Barta's bound for the XXZ model on a polyhedron of 12 triangles and 4 quadrilaterals

For 12 spins 1/2, H = Σ (−SᵢˣSⱼˣ − SᵢʸSⱼʸ + SᵢᶻSⱼᶻ) over 26 bonds: the path 1–2–…–12, 1–3, 1–6, 1–10, 2–4, 2–6, 3–5, 3–9, 4–6, 5–8, 7–10, 7–11, 8–11, 8–12, 9–12, 10–12. Bound the lowest energy E with total Sᶻ = 0, and the step from E to the lowest energy with Sᶻ = 1.

Bounds are rounded outwards (lower ones down, upper ones up) unless marked “about”. Errors and the step's range come from the printed bounds.

Every exchange element is −1/2, though the graph has odd loops, so E ≥ min Hψ/ψ for any ψ > 0 on the 924 configurations with 6 spins down. If a counts antiparallel bonds, ψ = 1 has Hψ/ψ = 6.5 − a. As a is at most 20 and averages 26×2×6×6/(12×11) = 156/11, −13.5 ≤ E ≤ −7.681.

Take ψ = tᵃ with t = 1.22. Exchanging an antiparallel bond's spins adds −½t^(the change in a) to the diagonal energy. The worst configuration at each a:
a | configurations | down spins of the worst | Hψ/ψ
20 | 8 | {1,2,5,7,9,11} | −3.5 − ½(2 + 2t⁻² + 10t⁻³ + 6t⁻⁵) ≥ −9.036
18 | 32 | {1,4,6,8,9,11} | −2.5 − ½(12t⁻¹ + 6t⁻²) ≥ −9.434
17 | 88 | {1,3,4,7,9,11} | −2 − ½(t³ + t + 3 + 6t⁻¹ + 2t⁻² + 4t⁻³) ≥ −9.251
16 | 104 | {1,3,4,7,8,11} | −1.5 − ½(t² + 6t + 6t⁻¹ + 3t⁻²) ≥ −9.372
15 | 208 | {2,3,6,7,8,9} | −1 − ½(2t³ + 2t² + 2t + 2 + 7t⁻¹) ≥ −9.394
14 | 180 | {1,3,5,7,8,9} | −0.5 − ½(4t³ + 2t² + 2t + 2 + 4t⁻¹) ≥ −9.480
13 | 104 | {3,5…9} | −½(4t³ + 3t² + 4t + 2t⁻¹) ≥ −9.124
12 | 106 | {2,5,6,7,8,11} | 0.5 − ½(2t⁵ + 4t³ + t² + 2t + 2 + t⁻²) ≥ −9.135
11 | 40 | {3…8} | 1 − ½(t⁵ + 2t³ + 2t² + 5t + t⁻¹) ≥ −7.116
10 | 36 | {4…8,11} | 1.5 − ½(4t⁵ + 4t³ + 2t²) ≥ −9.026
9 | 8 | {1,2,4,5,6,7} | 2 − ½(2t³ + t² + 4t + 2t⁻¹) ≥ −3.820
8 | 8 | {1,2,3,4,6,7} | 2.5 − ½(2t⁵ + 2t³ + 2t² + 2t) ≥ −4.727
4 | 2 | {1…6} | 4.5 − ½(4t⁷) ≥ −3.546
So E ≥ −9.480. Raising t worsens the row a = 14, and lowering it a = 18. Numerically, those values of a hold 12% and 9.7% of the true state's weight.

For comparison, H is half the sum of the stars of 4 and 5 bonds around every site, with the minima −(4 + 2)/4 and −(5 + 2)/4, so E ≥ ½(−8×1.5 − 4×1.75) = −9.5.

The eigenvector certifies −8.80525 ≤ E ≤ −8.80524. Barta's and Rayleigh's bounds, each optimized, with parameters counted after symmetry and errors relative to that upper end:
  tᵃ (1 parameter): −9.452 (7.3%) and −8.686 (1.4%)
  a factor per bond (5 parameters): −9.305 (5.7%) and −8.713 (1.0%)
  + pairs at distance 2 (12 parameters, 0.1 s): −9.109 (3.4%) and −8.7958 (0.11%)
  + all pairs (12 parameters): −9.109 (3.4%) and −8.7958 (0.11%)
Rayleigh's best t is about 1.253, and at its unrounded value Barta's bound is about −10.2.

With 5 spins down, such functions give [−8.593, −8.3377]. So by them alone the step lies between −8.593 + 8.7958 = 0.2028 and −8.3377 + 9.109 = 0.7713. That sector's eigenvector certifies [−8.34386, −8.34385], and the two eigenvectors narrow the difference to [0.46138, 0.4614].